Two electrons on a ring with a lattice of four wells

Two electrons (ħ = m = 1) move in the continuum on a ring of circumference 8, with −4 ≤ x ≤ 4, in the potential v(x) = −0.2 cos(πx). They have the softened Coulomb repulsion w(r) = 0.5/√(r² + 1) along the chord r = (8/π)|sin(πΔx/8)|. E is the lowest singlet without flux. What does a flux Φ of half a quantum do?

Bounds, including those on w and one-electron levels, are rounded outwards (lower ones down, upper ones up). Tabulated gaps come from the printed numbers.

The lowest one-electron levels are:
Φ | orbital | free wavenumber | energy to first order in v | certified at least
0 | 1 | 0 | 0 + 0 | −0.005
0 | 2, 3 | ±(1/4)π | 0.308 + 0 ± 0 | 0.303, 0.303
½ | 1, 2 | ±(1/8)π | 0.077 + 0 ± 0 | 0.072, 0.072
Dropping w gives E ≥ −2 × 0.005 = −0.010, and w ≥ w(8/π) ≥ 0.182 raises that to 0.172.

A preliminary trial state gives E ≤ 0.27. Bazley's inequality w ≥ P[P(w + c)⁻¹P]⁻¹P − c holds for any projection P and shift c > 0. If P keeps the orbital products with energy under the cutoff 0.27 + c, all others stay at or above 0.27, and a finite matrix gives the bound. For the orbitals (1,1) alone, ⟨w⟩ ≈ 0.284 would become 1/3.629 − 0.02 ≈ 0.256 at c = 0.02. The cutoff 0.29 keeps one singlet and gives 0.247.

Rayleigh–Ritz gives upper bounds, and gaps are relative to w's effect, 0.272.
c | cutoff | states | lower | upper | gap | time
0.02 | 0.29 | 1 | 0.247 | 0.277 | 11% | 30 ms
1 | 1.27 | 7 | 0.26147 | 0.26193 | 0.17% | 30 ms
3 | 3.27 | 21 | 0.261692 | 0.261720 | 0.010% | 30 ms
10 | 10.27 | 55 | 0.2617045 | 0.2617052 | 0.00026% | 40 ms
So 0.2617045 ≤ E ≤ 0.2617052. Even without w, the enclosures of the orbital energies would leave a gap of 3.0×10⁻⁷.

The same method encloses the other states.
state | bound without w | main orbitals and weight | lower | upper | minus E
lowest triplet at Φ = 0 | 0.298 | degenerate | 0.5136055 | 0.5136062 | [0.2519003, 0.2519017]
lowest singlet at Φ = ½ | 0.144 | degenerate | 0.4153492 | 0.4153499 | [0.1536440, 0.1536454]
lowest triplet at Φ = ½ | 0.144 | degenerate | 0.3601950 | 0.3601958 | [0.0984898, 0.0984913]
The flux raises the ground state by between 0.0984898 and 0.0984913. The ground state is a singlet at Φ = 0 and a triplet at Φ = ½.

Other repulsions give:
w | ground state at Φ = 0 | at Φ = ½ | shift
0.05/√(r² + 1) | singlet [0.02016, 0.02017] | triplet [0.16717, 0.16718] | [0.14700, 0.14702]
0.125/√(r² + 1) | singlet [0.06199, 0.06200] | triplet [0.19951, 0.19952] | [0.13751, 0.13753]
0.25/√(r² + 1) | singlet [0.13024, 0.13025] | triplet [0.25326, 0.25327] | [0.12301, 0.12303]
0.75/√(r² + 1) | singlet [0.38733, 0.38734] | triplet [0.46644, 0.46645] | [0.07910, 0.07912]